Diffusion coefficient of a generalized exclusion process with up to 2 particles a site

Each site of an infinite chain holds 0 to 2 particles. Strings of adjacent sites change at these rates:
10 ⇌ 01: 2 both ways
11 ⇌ 02: 2 forward, 1 back
20 ⇌ 11: 1 forward, 2 back
21 ⇌ 12: 1 both ways
In equilibrium the sites are independent, and 0, 1, 2 have probabilities 1/11, 2/11, 8/11. Particles are conserved, so there is no gap: if nothing else is conserved, hydrodynamics predicts that a wave of small wave number k relaxes at the rate Dk². Bound the Green–Kubo coefficient D.

Bounds are rounded outwards (lower ones down, upper ones up). Percentages come from the printed bounds, and the one after “at least” is rounded down.

The density is 18/11, and the particle number's variance per site is χ = 50/121. By the Varadhan–Spohn formula, Dχ is the infimum of ΣPc(d + δG)². The sum is over the forward moves, of probability P, rate c and particle displacement d, and δG is the change in any weighted count G of local patterns. G = 0 gives Dχ ≤ (2/121)(2) + (4/121)(2) + (8/121) + (16/121) = 36/121, so D ≤ 18/25.

Upper bounds. Let N count a pattern, with * for any site. Scaling one count optimally removes b²/A, where b = ΣPc·d·δG and A = ΣPc·δG². For G = N(12) − N(21), the flux Pc, in units of 1/14641, splits by (d, δG) as (1, −1): 480, (1, 0): 2964, (1, 1): 640, (1, 2): 272. The distinct gains from a pattern of up to 3 sites that contains no 0, alone or less its mirror image:
G | b | A | D ≤
N(12) | 32/1331 | 0.1617 | 0.7114
N(112) | 64/14641 | 0.1484 | 0.7197
N(122) | 256/14641 | 0.1237 | 0.7141
N(12) − N(21) | 64/1331 | 0.1508 | 0.6829
N(112) − N(211) | 128/14641 | 0.04313 | 0.7158
N(122) − N(221) | 512/14641 | 0.1370 | 0.6984
Together, N(12) − N(21) and N(122) − N(221) have A = [[2208/14641,14848/161051], [14848/161051,242688/1771561]] and b = (64/1331, 512/14641). The weights −A⁻¹b = (−242/875, −0.0691) remove b·A⁻¹b, and give D ≤ 0.6820.

Lower bounds. Take other reversible rates a, of either sign, on the same moves, such that forward minus backward rates in a window equal h(window less its last site) − h(window less its first). Then ΣPa·δG = 0 for every G, and Cauchy–Schwarz gives Dχ ≥ (ΣPad)²/Σ(Pa²/c).
With each rule padded to 2 sites, take a = 1 for 10→01, 10 for 11→02, 5 for 20→11, 4 for 21→12. Then h = [1] + 5[2], where brackets test a pattern. So Dχ ≥ (146/121)²/(657/121), and D ≥ 146/225.
With each rule padded to 4 sites, take a = 3 for 0100→0010, 8 for 0101→0011, 3 for 0102→0012, 8 for 1100→1010, 13 for 1101→1011, 8 for 1102→1012, 3 for 2100→2010, 8 for 2101→2011, 3 for 2102→2012, 12 for 0110→0020, 12 for 0111→0021, 14 for 0112→0022, 12 for 1110→1020, 12 for 1111→1021, 14 for 1112→1022, 8 for 2110→2020, 8 for 2111→2021, 10 for 2112→2022, 6 for 0200→0110, 6 for 0201→0111, 4 for 0202→0112, 6 for 1200→1110, 6 for 1201→1111, 4 for 1202→1112, 7 for 2200→2110, 7 for 2201→2111, 5 for 2202→2112, 3 for 0210→0120, 4 for 0211→0121, 4 for 0212→0122, 4 for 1210→1120, 5 for 1211→1121, 5 for 1212→1122, 4 for 2210→2120, 5 for 2211→2121, 5 for 2212→2122. Then h = 3[*1*] + 5[*11] + 6[*2*] + [*22] − 5[1*1] + 5[11*] − 6[112] + 6[121] + 2[2*2] − 6[211] − 3[212] + [22*] − 3[222]. So Dχ ≥ (1882/1331)²/(104717/14641), and D ≥ 0.6764.

Optimizing over all patterns, or all such rates, within a window:
sites | independent choices of a | D ≥ | D ≤ | seconds
2 | 2 | 0.6488 | 0.6829 | <0.01
3 | 2 | 0.6488 | 0.68120 | 0.01
4 | 8 | 0.6775 | 0.68091 | 0.2
5 | 16 | 0.6779 | 0.68085 | 0.9
6 | 54 | 0.68023 | – | 0.5

So 0.68023 ≤ D ≤ 0.68085, a width of 0.091% of the upper bound. The uncorrelated estimate G = 0 is too high by at least 5.7%. With the same rates at other densities (a on 5 sites, G on 4):
density | bound from G = 0 | D ≥ | D ≤
34/107 | 1.039 | 0.9882 | 0.9964
22/23 | 0.7693 | 0.6876 | 0.7009
150/79 | 0.8100 | 0.7992 | 0.7997
1314/667 | 0.9105 | 0.9087 | 0.9088